Casimir bounds for Mn₇Fe as an 8-site fragment of the body-centred cubic lattice

Sites 1, 2, 4…8 are Mn²⁺ (s = 5/2); site 3 is Fe³⁺ (s = 5/2). H = Σ J Sᵢ·Sⱼ over 10 bonds (model values, cm⁻¹):
J = 20 on 1–3, 2–3, 3–5, 3–6
J = 2 on 1–4, 2–4, 4–6, 5–7, 6–7, 6–8
Bound E₀, the lowest of its 1,679,616 energies, by splitting H into solvable pieces.

Bounds are rounded outwards (lower ones down, upper ones up). Gaps, the slack and its shares come from the printed numbers.

If H is a sum of pieces, E₀ is at least the sum of their lowest eigenvalues. S(A) sums the spins on the sites A, so S(A)² = Σ s(s+1) + 2Σ Sᵢ·Sⱼ. Two such spins of sizes a and b, coupled to c (written a ⊗ b → c), have S(A)·S(B) = [c(c+1) − a(a+1) − b(b+1)]/2. Images are under (1 2).

Minimizing each bond, E₀ ≥ −4×20×(5/2)×(5/2 + 1) − 6×2×(5/2)×(5/2 + 1) = −805. That would need S₃·S(1,2,5,6) = −4×8.75 = −35, below its minimum −27.5.

A star is a site with some of its neighbours. A linear program shares the couplings among stars:
  18 S₃·S(1,2,5,6) ≥ −18×(5/2)×(10 + 1) = −495
  2 S₆·S(3,4,7,8) ≥ −2×(5/2)×(10 + 1) = −55
  2 S₁·S(3,4) ≥ −2×(5/2)×(5 + 1) = −30; likewise S₂·S(3,4)
  2 S₅·S(3,7) ≥ −2×(5/2)×(5 + 1) = −30
Pairs in several pieces get their full J: 18 + 2 = 20 on 1–3, 3–5, 3–6 (and pairs equivalent by symmetry). So E₀ ≥ −495 − 55 − 2×30 − 30 = −640. Bicliques such as S(3,4)·S(1,2,6) gain nothing.

Any state's mean energy bounds E₀ from above. A collinear state with 3, 4, 7, 8 down satisfies every bond and gives −4×125 − 6×12.5 = −575. In a coupled state Sᵢ acts as gᵢS(A) (projection theorem), with g = 1 at first. Joining A to B adds the energy K times the product S(A)·S(B), where K = Σ J gᵢgⱼ over the bonds between them:
  Align S(1,2,5,6) to 10: g = 1/4.
  Align S(3,4,7,8) to 10: g = 1/4.
  S(1,2,5,6) with S(3,4,7,8), 10 ⊗ 10 → 0: product (0 − 110 − 110)/2 = −110, K = 4×20×(1/4)×(1/4) + 6×2×(1/4)×(1/4) = 5.75, energy −632.5.
So E₀ ≤ −632.5, with S = 0.

method | certified E₀ | relative gap to −633.147
10 bonds | ≥ −805.00 | 27%
+ 30 stars | ≥ −640.00 | 1.1%
+ 5 bicliques | ≥ −640.00 | 1.1%
+ mixtures of S(A)², S(B)², S(A)·S(B) (0.1 s) | ≥ −640.00 | 1.1%
SDP, ⟨O†O⟩ ≥ 0 for O linear in the spins (22 moments, <0.1 s) | ≥ −805.01 | 27%
SDP, O quadratic (296 moments, 0.2 s) | ≥ −633.182 | 0.0055%
collinear | ≤ −575.00 | 9.2%
coupled | ≤ −632.50 | 0.10%
matrix-product state (31 multiplets kept, S = 0, 0.8 s) | ≤ −633.147 | 0

Uncertified ⟨Sᵢ·Sⱼ⟩, averaged over images, in the matrix-product state (coupled state in brackets): −6.89 (−6.88) on 1–3, −7.02 (−6.88) on 1–4, −6.88 (−6.88) on 3–5, −6.82 (−6.88) on 3–6, −6.78 (−6.88) on 4–6, −7.13 (−6.88) on 5–7, −6.87 (−6.88) on 6–7, −6.99 (−6.88) on 6–8. The last split's slack, −633.147 + 640 = 6.853, divides among its pieces by how far their means in that state (from unrounded correlations) exceed their minima:
piece | mean | minimum | share with images
2 S₁·S(3,4) | −27.82 | −30 | 64%
2 S₅·S(3,7) | −28.0 | −30 | 29%
18 S₃·S(1,2,5,6) | −494.56 | −495 | 6%
2 S₆·S(3,4,7,8) | −54.937 | −55 | 1%